Ising model on the centred square lattice, with J₁, J₂, J₃, J₃′ and J₄

The infinite centred square lattice consists of the integer points (x, y), of type A where x + y is even and B where it is odd, with metric R² = x² + y². Each site has a spin σ = ±1, and H = Σ J σᵢσⱼ, counting each pair once, with couplings labelled by symmetry class.

class | R² | example | pairs per site
1 | 1 | (0,0) to (1,0), A–B | 2
2 | 2 | (0,0) to (1,1), A–A | 1
3 | 4 | (0,0) to (2,0), A–A | 1
3′ | 4 | (−1,0) to (1,0), B–B | 1
4 | 5 | (0,0) to (2,1), A–B | 4

Bound the ground-state energy per site, E₀, for (J₁, J₂, J₃, J₃′, J₄) = (−3, 2, 1, 1, 1), (3, −2, 3, 2, −1), (3, −2, 1, −1, −1), (10, 8, 9, −6, 2) and (20, 14, 7, 8, 1).

With spatial averages C = ⟨σᵢσⱼ⟩, the energy per site is E = 2J₁C₁ + J₂C₂ + J₃C₃ + J₃′C₃′ + 4J₄C₄. An inequality that holds in every state of a small cluster can be averaged over all the cluster's symmetry images. That makes it a linear constraint on these moments in any configuration, periodic or not. Below, a, b, c, … are the values on a cluster's sites, in order, and brackets give the classes of their pairs. Each step adds a constraint that the last optimum violates, and minimizes E again. The steps were picked from a wider search, with the final certificate known.

For (−3, 2, 1, 1, 1), E = −6C₁ + 2C₂ + C₃ + C₃′ + 4C₄. Term by term, E ≥ −14 at the moments (C₁, C₂, C₃, C₃′, C₄) = (1, −1, −1, −1, −1).
On the right triangle a (0,0), b (1,0), c (1,1) [ab, bc in class 1; ac in 2], ⟨(a−b+c)²⟩ = 3 − 4C₁ + 2C₂ ≥ 1, as the sum is odd, so L₁ = 1 − 2C₁ + C₂ ≥ 0. It was −2 at the last optimum; now linear programming gives E ≥ −10 at (1, 1, −1, −1, −1).
On the straight row a (0,0), b (1,0), c (2,0) [ab, bc in 1; ac in 3], (a−b+c)² ≥ 1 gives L₂ = 1 − 2C₁ + C₃ ≥ 0. It was −2; now E ≥ −8 at (1, 1, 1, −1, −1).
On (−1,0), (1,0), (0,2) [ab in 3′; ac, bc in 4], (a+b+c)² ≥ 1 gives L₃ = 1 + C₃′ + 2C₄ ≥ 0. It was −2; now E ≥ −6 at (1, 1, 1, 1, −1).
On (−1,0), (0,0), (1,1) [ab in 1; bc in 2; ac in 4], (a−b+c)² ≥ 1 gives L₄ = 1 − C₁ − C₂ + C₄ ≥ 0. It was −2, but (1/3, −1/3, −1/3, 1, −1) still reaches −6.
On (0,0), (2,0), (1,2) [ab in 3; ac, bc in 4], (a+b+c)² ≥ 1 gives L₅ = 1 + C₃ + 2C₄ ≥ 0. It was −4/3; now E ≥ −5 at (1/2, 0, 0, 0, −1/2).
The certificate is E + 5 = (5/2)L₁ + (1/4)L₂ + L₃ + (1/2)L₄ + (3/4)L₅, in which no term is negative. From above, a search of periodic cells suggests σ = −1 only where y ≡ 0, 1 mod 4 (8-site cell). Per cell 4 of 16, 4 of 8, 4 of 8, 4 of 8 and 24 of 32 pairs are antiparallel, which matches the optimum, so E₀ = −5.
Relative to the ordering energy (a uniformly random configuration’s energy minus this one’s), 5, the gap went 180%, 100%, 60%, 20%, 20%, 0, and dropping one constraint reopens it to 100% (L₁), 6.7% (L₂), 33% (L₃), 20% (L₄) or 20% (L₅). For general couplings the multipliers are (J₂ + 2J₄ − J₁ − J₃ − J₃′)/2 on L₁, (3J₃ + 3J₃′ − J₁ − J₂ − 6J₄)/4 on L₂, J₃′ on L₃, (2J₄ − J₁ − J₂ − J₃ − J₃′)/2 on L₄ and (J₁ + J₂ + J₃ − 3J₃′ + 6J₄)/4 on L₅. Varying J₂ alone, the proof holds for −1 ≤ J₂ ≤ 3.

For (3, −2, 3, 2, −1), E = 6C₁ − 2C₂ + 3C₃ + 2C₃′ − 4C₄. With L₁ to L₅, E ≥ −17 at (−1, 1, −1, −1, 1).
On the sites of L₂, (a+b+c)² ≥ 1 gives L₆ = 1 + 2C₁ + C₃ ≥ 0. It was −2; now E ≥ −11 at (−1, 1, 1, −1, 1).
On the sites of L₃, (a+b−c)² ≥ 1 gives L₇ = 1 + C₃′ − 2C₄ ≥ 0. It was −2; now E ≥ −7 at (−1, 1, 1, −1, 0).
On the sites of L₄, (a+b−c)² ≥ 1 gives L₈ = 1 + C₁ − C₂ − C₄ ≥ 0. It was −1, but (0, 1, −1, −1, 0) still reaches −7.
On (0,0), (2,0), (1,1) [ac, bc in 2; ab in 3], (a+b−c)² ≥ 1 gives L₉ = 1 − 2C₂ + C₃ ≥ 0. It was −2; now E ≥ −6 at (−1/2, 1/2, 0, −1, 0).
On (−1,0), (0,0), (1,0) [ab, bc in 1; ac in 3′], (a+b+c)² ≥ 1 gives L₁₀ = 1 + 2C₁ + C₃′ ≥ 0. It was −1; now E ≥ −17/3 at (−1/3, 1/3, −1/3, −1/3, 1/3).
The certificate is E + 17/3 = (7/3)L₆ + (5/3)L₇ + (2/3)L₈ + (2/3)L₉ + (1/3)L₁₀. Take σ = +1 only where x − y ≡ 0 mod 3 (6-site cell). Per cell 8 of 12, 2 of 6, 4 of 6, 4 of 6 and 8 of 24 pairs are antiparallel, which matches the optimum, so E₀ = −17/3.
Relative to the ordering energy, 17/3, the gap went 200%, 94%, 24%, 24%, 5.9%, 0, and dropping one constraint reopens it to 59% (L₆), 59% (L₇), 24% (L₈), 24% (L₉) or 5.9% (L₁₀). As C₄ = 1/3 − (1/6)L₆ − (1/3)L₇ − (1/3)L₈ + (1/6)L₉ + (1/3)L₁₀, any configuration within ε of E₀ has 1/3 − (1/2)ε ≤ C₄ ≤ 1/3 + ε.

For (3, −2, 1, −1, −1), E = 6C₁ − 2C₂ + C₃ − C₃′ − 4C₄. With L₁ to L₁₀, E ≥ −8 at (−1, −1, 1, 1, 1).
On the sites of L₁, (a+b+c)² ≥ 1 gives L₁₁ = 1 + 2C₁ + C₂ ≥ 0. It was −2; now E ≥ −20/3 at (−1/3, −1/3, −1/3, 1, 1).
On (0,0), (0,1), (2,1) [ab in 1; bc in 3′; ac in 4], (a+b−c)² ≥ 1 gives L₁₂ = 1 + C₁ − C₃′ − C₄ ≥ 0. It was −4/3; now E ≥ −5 at (−1/2, 0, 0, 0, 1/2).
The certificate is E + 5 = L₆ + (1/4)L₇ + (9/4)L₈ + (1/4)L₁₁ + (5/4)L₁₂. Take σ = −1 only where 2x + y ≡ 0, 1 mod 4 (8-site cell). Per cell 12 of 16, 4 of 8, 4 of 8, 4 of 8 and 8 of 32 pairs are antiparallel, which matches the optimum, so E₀ = −5.
Relative to the ordering energy, 5, the gap went 60%, 33%, 0, and dropping one constraint reopens it to 20% (L₆), 6.7% (L₇), 20% (L₈) or 33% (L₁₂). Dropping just L₁₁ costs nothing. For general couplings the multipliers are J₃ on L₆, (J₂ + J₃ + J₃′ − J₁ − 6J₄)/4 on L₇, (3J₁ − 3J₂ − 3J₃ + J₃′ + 2J₄)/4 on L₈, (3J₁ + J₂ − 3J₃ + J₃′ + 2J₄)/4 on L₁₁ and (J₂ + J₃ − J₁ − 3J₃′ − 6J₄)/4 on L₁₂. Varying J₄ alone, the proof holds for −3/2 ≤ J₄ ≤ −5/6. Above −5/6 the structure is beaten by σ = −1 on type A and σ = +1 on type B, with moments (−1, 1, 1, 1, −1).

For (10, 8, 9, −6, 2), E = 20C₁ + 8C₂ + 9C₃ − 6C₃′ + 8C₄. With L₁ to L₁₂, E ≥ −23 at (0, −1, −1, 1, 0).
On the sites of L₉, (a+b+c)² ≥ 1 gives L₁₃ = 1 + 2C₂ + C₃ ≥ 0. It was −2; now E ≥ −21 at (−1/3, −1/3, −1/3, 1, −1/3).
On a (1,−1), b (0,0), c (2,0), d (0,1), e (1,1) [bd, de in 1; ab, ac, be, ce in 2; ae, bc in 3; ad, cd in 4], ⟨(a+b+c+d+e)²⟩ = 5 + 4C₁ + 8C₂ + 4C₃ + 4C₄ ≥ 1, so L₁₄ = 1 + C₁ + 2C₂ + C₃ + C₄ ≥ 0. It was −2/3; now E ≥ −20 at (−1/2, 0, 0, 1, −1/2).
The certificate is E + 20 = (13/4)L₅ + (17/4)L₆ + 5L₁₁ + (3/2)L₁₄ + 6(1 − C₃′). Take σ = −1 only at (0,0), (1,1), (1,3), with periods (2,2), (2,−2) (8-site 2×2 cell). Per cell 12 of 16, 4 of 8, 4 of 8, 0 of 8 and 24 of 32 pairs are antiparallel, which matches the optimum, so E₀ = −20.
Relative to the ordering energy, 20, the gap went 15%, 5.0%, 0, and dropping one constraint reopens it to 13% (L₅), 5.0% (L₆), 25% (L₁₁) or 5.0% (L₁₄). The simpler choice of σ = −1 on type A and σ = +1 on type B has moments (−1, 1, 1, 1, −1), so the certificate's nonzero term is L₁₄ = 2, and it lies (3/2)·2 = 3 above the lower bound.

For (20, 14, 7, 8, 1), E = 40C₁ + 14C₂ + 7C₃ + 8C₃′ + 4C₄. With L₁ to L₁₄, E ≥ −22 at (−1/2, 0, 0, 0, −1/2).
On a (0,0), b (2,0), c (0,1), d (1,1), e (2,1) [ac, be, cd, de in 1; ad, bd in 2; ab in 3; ce in 3′; ae, bc in 4], ⟨(a+b+c+d+e)²⟩ = 5 + 8C₁ + 4C₂ + 2C₃ + 2C₃′ + 4C₄ ≥ 1, so L₁₅ = 2 + 4C₁ + 2C₂ + C₃ + C₃′ + 2C₄ ≥ 0. It was −1; now E ≥ −65/3 at (−1/3, −1/3, −1/3, −1/3, 1/3).
On the centred square a (1,−1), b (0,0), c (1,0), d (2,0), e (1,1) [ac, bc, cd, ce in 1; ab, ad, be, de in 2; ae, bd in 3], ⟨(a+b+c+d+e)²⟩ = 5 + 8C₁ + 8C₂ + 4C₃ ≥ 1, so L₁₆ = 1 + 2C₁ + 2C₂ + C₃ ≥ 0. It was −2/3; now E ≥ −20 at (−1/2, 0, 0, 0, 0).
The certificate is E + 20 = (5/2)L₆ + 6L₁₀ + 5L₁₁ + 2L₁₅ + (5/2)L₁₆. Take σ = −1 only where 7x − y ≡ 0, 1, 3, 4, 6, 9, 11, 14 mod 16 (16-site cell). Per cell 24 of 32, 8 of 16, 8 of 16, 8 of 16 and 32 of 64 pairs are antiparallel, which matches the optimum, so E₀ = −20.
Relative to the ordering energy, 20, the gap went 10%, 8.3%, 0, and dropping one constraint reopens it to 8.3% (L₆), 19% (L₁₀), 8.3% (L₁₁), 10% (L₁₅) or 8.3% (L₁₆). The simpler choice of σ = −1 only where 5x − y ≡ 0, 1, 2, 4, 7, 10 mod 12 (12-site cell) has moments (−1/3, −1/3, 1/3, −1/3, 0), so the certificate's nonzero term is L₆ = 2/3, and it lies (5/2)·(2/3) = 5/3 above the lower bound.

The searches whose results were kept took 0.01 s, with candidate clusters and inequalities already listed.